Classical Heisenberg spins on the rectangular lattice, with J₁, J₂, J₃, J₆ and J₇

The infinite rectangular lattice consists of the integer points (x, y), with metric R² = x² + 2y². Each site has a classical unit vector S in three dimensions, and H = Σ J Sᵢ·Sⱼ, counting each pair once, with couplings labelled by symmetry class.

class | R² | example | pairs per site
1 | 1 | (0,0) to (1,0) | 1
2 | 2 | (0,0) to (0,1) | 1
3 | 3 | (0,0) to (1,1) | 2
6 | 8 | (0,0) to (0,2) | 1
7 | 9 | (0,0) to (1,2) | 2

Bound the ground-state energy per site, E₀, for (J₁, J₂, J₃, J₆, J₇) = (−10, 1, −5, 2, 1), (4, 2, 1, 1, −2), (−3, −1, 1, −1, −1) and (12, 6, 2, −1, −1).

Decimal bounds are rounded outwards (lower ones down, upper ones up). The field that saturates the spins is rounded up, and gaps come from the printed bounds.

The Luttinger–Tisza method relaxes |S| = 1 on every site to ⟨|S|²⟩ = 1 on average. The energy is then a quadratic form in Fourier modes, so E₀ ≥ min λ(k), where λ is Λ = ½ Σ J e^(ik·r), summed over the separations r. Here k·r = ux + vy.
Λ = J₁ cos u + J₂ cos v + 2J₃ cos u cos v + J₆ cos 2v + 2J₇ cos u cos 2v

Symmetric points of the zone give:
k₁ = (0°, 0°): J₁ + J₂ + 2J₃ + J₆ + 2J₇
k₂ = (180°, 0°): J₂ + J₆ − J₁ − 2J₃ − 2J₇
k₃ = (0°, 180°): J₁ − J₂ − 2J₃ + J₆ + 2J₇
k₄ = (180°, 180°): 2J₃ + J₆ − J₁ − J₂ − 2J₇

For (−10, 1, −5, 2, 1), in terms of each class's mean C = ⟨Sᵢ·Sⱼ⟩, the energy per site is E = −10C₁ + C₂ − 10C₃ + 2C₆ + 2C₇ ≥ −25. A squared sum of the spins a, b, c, … of a cluster is never negative, and averaging it over the cluster's symmetry images constrains these means. Brackets give the classes of its pairs. Elaborate squares can do better than simple ones, but are listed only where they match the best bound from λ.
On the rectangle a (0,0), b (1,0), c (0,1), d (1,1) [ab, cd in class 1; ac, bd in 2; ad, bc in 3], ⟨|a − b + c − d|²⟩ = 4 − 4C₁ + 4C₂ − 4C₃, so L₁ = 1 − C₁ + C₂ − C₃ ≥ 0.
On the straight row a (0,0), b (0,1), c (0,2) [ab, bc in 2; ac in 6], ⟨|2b − a − c|²⟩ = 6 − 8C₂ + 2C₆, so L₂ = 3 − 4C₂ + C₆ ≥ 0.
On the sites of L₂, L₃ = ⟨|a − b + c|²⟩ = 3 − 4C₂ + 2C₆ ≥ 0.
On (0,0), (0,1), (1,2) [ab in 2; bc in 3; ac in 7], L₄ = ⟨|a − b + c|²⟩ = 3 − 2C₂ − 2C₃ + 2C₇ ≥ 0. So E + 67/4 = 8L₁ + (1/2)L₂ + (3/4)L₃ + L₄ + 2(1 − C₁) ≥ 0.
In floating point, λ = −15, 21, 3, −1 at the symmetric points. A numerical search suggests the line k = (0, q). Along it, with t = cos q, λ = 8t² − 9t − 14, which is least at t = 9/16, where it is −529/32. The least found is −16.5313, at k = (0°, 55.8°). A grid of N steps along each reciprocal period misses at most B(2π/N)²/8, where B sums bounds on Λ's second derivatives in those phases. With B = 49, the grids N = 8, 64, 8192 (refined only where needed, in interval arithmetic) have the least λ = −16.3640, −16.5309, −16.5312, and so prove E₀ ≥ −20.2, −16.590, −16.5313.
Coplanar spins at azimuth k·r on the site at r, with k = (0°, 55.8°), all at polar angle 90° (as whenever none is given), have C = (1, 0.56208, 0.56208, −0.36812, −0.36812) and E ≤ −16.5312. So −16.5313 ≤ E₀ ≤ −16.5312. Relative to the size of the upper bound, the gaps were 51% (bonds), 1.3% (squares) and 0.00060% (Luttinger–Tisza, all from the grid and rounding). The lower bound used only ⟨|S|²⟩ = 1, so it holds for every mode. The uniform mode has eigenvalue −15, so at magnetization M, E ≥ −16.5313 + 1.5313M², and a field h ≥ 3.07, which adds −hM, saturates the spins.

For (4, 2, 1, 1, −2), E = 4C₁ + 2C₂ + 2C₃ + C₆ − 4C₇ ≥ −13.
On the sites of L₁, ⟨|a + b + c + d|²⟩ = 4 + 4C₁ + 4C₂ + 4C₃, so L₅ = 1 + C₁ + C₂ + C₃ ≥ 0. So E + 9 = 2L₅ + 2(1 + C₁) + (1 + C₆) + 4(1 − C₇) ≥ 0.
Here λ = 5, 1, −3, 1 at the symmetric points. A numerical search suggests the line k = (2q, q). Along it, with t = cos q, λ = −16t⁴ + 4t³ + 26t² − 9, which is least at t = 0. The least found is −9, at k = (180°, 90°).
Coplanar spins with k = (180°, 90°) have C = (−1, 0, 0, −1, 1) and E = −9. So E₀ = −9. The gaps were 44% (bonds) and 0 (squares).

For (−3, −1, 1, −1, −1), E = −3C₁ − C₂ + 2C₃ − C₆ − 2C₇ ≥ −9.
On the sites of L₄, ⟨|b + 2c − a|²⟩ = 6 − 2C₂ + 4C₃ − 4C₇, so L₆ = 3 − C₂ + 2C₃ − 2C₇ ≥ 0. So E + 7 = L₆ + 3(1 − C₁) + (1 − C₆) ≥ 0.
Here λ = −5, 1, −7, 7 at the symmetric points. The least found is −7, at k₃.
Collinear spins with k = (0°, 180°) have C = (1, −1, −1, 1, 1) and E = −7. So E₀ = −7. The gaps were 29% (bonds) and 0 (squares).

For (12, 6, 2, −1, −1), E = 12C₁ + 6C₂ + 4C₃ − C₆ − 2C₇ ≥ −25.
On the sites of L₄, L₇ = ⟨|a + b − c|²⟩ = 3 + 2C₂ − 2C₃ − 2C₇ ≥ 0.
On the rectangle a (0,0), b (1,0), c (0,2), d (1,2) [ab, cd in 1; ac, bd in 6; ad, bc in 7], ⟨|c + d − a − b|²⟩ = 4 + 4C₁ − 4C₆ − 4C₇, so L₈ = 1 + C₁ − C₆ − C₇ ≥ 0. So E + 27/2 = 5L₅ + (1/2)L₇ + L₈ + 6(1 + C₁) ≥ 0.
Here λ = 19, −9, −1, −13 at the symmetric points. A numerical search suggests the line k = (180°, q). Along it, with t = cos q, λ = 2t² + 2t − 13, which is least at t = −1/2, where it is −27/2. The least found is −27/2, at k = (180°, 120°).
Coplanar spins with k = (180°, 120°) have C = (−1, −1/2, 1/2, −1/2, 1/2) and E = −27/2. So E₀ = −27/2. The gaps were 85% (bonds) and 0 (squares).